Effective mass along ∇x from the ground state's density, in a tetragonal lattice with space group P4₂/mnm

In the infinite continuum, H = −∇² + (∇²√ρ)/√ρ has ground state √ρ, where

ρ = 1 + 0.5 C₁ − 0.15 C₂
C₁ = sin x sin y cos z
C₂ = sin 2x sin y + sin x sin 2y

The coordinates are the phases of the reciprocal basis vectors, in which ∇² = ∂x² + ∂y² + 1.5∂z². For small k along ∇x the lowest band is φ|k|². Bound φ = m/m*, which is also a mean-field condensate's superfluid fraction at this density.

Bounds are rounded outwards (lower ones down, upper ones up). Percentages come from the printed numbers.

For periodic u, the state √ρ exp(iκ(x + u)) has energy κ²J, where J = ⟨ρ|∇(x + u)|²⟩ is a mean over the cell. The best u is exact to order κ², so φ = min J. Subdividing the cell proves 0.37 ≤ ρ ≤ 1.63, so φ ≥ 0.37. By Cauchy–Schwarz, any conserved current also gives a lower bound. A uniform one gives φ ≥ 1/⟨1/ρ⟩ ≥ 0.95, and straight streamlines (Leggett) the mean of each line's harmonic mean, φ ≥ 0.95. At fixed x, ρ averages to 1, so no u(x) improves on φ ≤ 1.

Any u has a residual r = ∇·ρ∇(x + u), and correcting it would lower J by exactly ⟨r (−∇·ρ∇)⁻¹ r⟩. Replacing ρ there by its extremes puts the minimum between J − R/0.37 and J − R/1.63, where R = ⟨r (−∇²)⁻¹ r⟩. These 20 waves are needed, with −∇²f = tf:

wave | t | mean square
f₁ = cos x sin y cos z | 3.5 | 1/8
f₂ = cos 2x sin y | 5 | 1/4
f₃ = cos x sin 2y | 5 | 1/4
f₄ = sin x cos y | 2 | 1/4
f₅ = sin x cos z | 2.5 | 1/4
f₆ = sin 2x | 4 | 1/2
f₇ = sin 2x cos y cos z | 6.5 | 1/8
f₈ = sin x cos 2y cos z | 6.5 | 1/8
f₉ = sin 2x cos 2y | 8 | 1/4
f₁₀ = sin 3x cos y | 10 | 1/4
f₁₁ = sin 2x cos 2z | 10 | 1/4
f₁₂ = sin x cos 3y | 10 | 1/4
f₁₃ = sin 3x cos z | 10.5 | 1/4
f₁₄ = sin 2x cos 2y cos 2z | 14 | 1/8
f₁₅ = sin 3x cos 2y cos z | 14.5 | 1/8
f₁₆ = sin 2x cos 3y cos z | 14.5 | 1/8
f₁₇ = sin 4x | 16 | 1/2
f₁₈ = sin 3x cos 3y | 18 | 1/4
f₁₉ = sin 4x cos 2y | 20 | 1/4
f₂₀ = sin 2x cos 4y | 20 | 1/4

∇x·∇C₁ = f₁ and ∇x·∇C₂ = 2 f₂ + f₃. So u = 0 has r = 0.5 f₁ − 0.3 f₂ − 0.15 f₃ and R = 0.5²×(1/8)/3.5 + 0.3²×(1/4)/5 + 0.15²×(1/4)/5 ≈ 0.01455, giving 0.960 ≤ φ ≤ 0.992. Next vary u in f₁, f₂ and f₃.

−∇·(C₁∇f₁) = (1/4) f₆ − (1/2) f₉ + (5/8) f₁₁ − (7/8) f₁₄
−∇·(C₂∇f₁) = (1/8) f₅ + (5/8) f₇ − (5/8) f₈ + (9/8) f₁₃ − (13/8) f₁₅ − (13/8) f₁₆
−∇·(C₁∇f₂) = −(1/2) f₅ + f₈ + (3/2) f₁₃ − 2 f₁₅
−∇·(C₂∇f₂) = −(1/4) f₄ + (5/4) f₁₀ + (5/4) f₁₂ + 2 f₁₇ − (9/4) f₁₈ − (5/2) f₁₉
−∇·(C₁∇f₃) = f₇ − 2 f₁₆
−∇·(C₂∇f₃) = (1/4) f₄ + (1/2) f₆ + (5/4) f₁₀ − (5/4) f₁₂ − (9/4) f₁₈ − (5/2) f₂₀

With coefficients c₁, c₂ and c₃, J = 1 − 0.125 c₁ + 0.15 c₂ + 0.075 c₃ + 0.4375 c₁² + 1.25 c₂² + 1.25 c₃². Near its minimum, u = 0.14 f₁ − 0.06 f₂ − 0.03 f₃ has J ≈ 0.985450 and
r = 0.01 f₁ + 0.001125 f₄ − 0.012375 f₅ − 0.01975 f₆ + 0.028125 f₇ + 0.016875 f₈ + 0.035 f₉ − 0.016875 f₁₀ − 0.04375 f₁₁ − 0.005625 f₁₂ + 0.068625 f₁₃ + 0.06125 f₁₄ − 0.094125 f₁₅ − 0.064125 f₁₆ − 0.018 f₁₇ + 0.030375 f₁₈ + 0.0225 f₁₉ + 0.01125 f₂₀.
Then R ≈ 0.000471 (its largest parts being 24% from f₁₃, 16% from f₁₅ and 10% from f₆), so 0.98417 ≤ φ ≤ 0.98517. The best u has the symmetry of ∇x·∇ρ, and all such waves up to a cutoff give:

symmetrized waves in u | J ≤ | φ ≥ | φ ≤ | width/(1 − φ) | time
7 with t ≤ 5 | 0.98539 | 0.98425 | 0.98513 | 5.8% | 0.9 ms
18 with t ≤ 10 | 0.98526 | 0.98443 | 0.98508 | 4.3% | 0.9 ms
43 with t ≤ 18.5 | 0.984940 | 0.984872 | 0.984925 | 0.35% | 1 ms
96 with t ≤ 33.5 | 0.9849128 | 0.9849080 | 0.9849117 | 0.025% | 6 ms
213 with t ≤ 58 | 0.98491068 | 0.98491048 | 0.98491064 | 0.0011% | 8 ms

So 1.01532053 ≤ m*/m ≤ 1.01532071. Second order in ρ − 1 gives 1 − 0.01455, which is provably too high, by about 3.6% of 1 − φ. Along ∇z, φ lies in [0.9861, 0.9862], so that direction is lighter.

Changing the modulation gives:

ρ | second order | certified φ
1 + 0.25 C₁ − 0.075 C₂ | 0.9964 | [0.9963, 0.9964]
1 − 0.15 C₂ | 0.9944 | [0.9943, 0.9944]
1 + 0.5 C₁ | 0.9911 | [0.9908, 0.9909]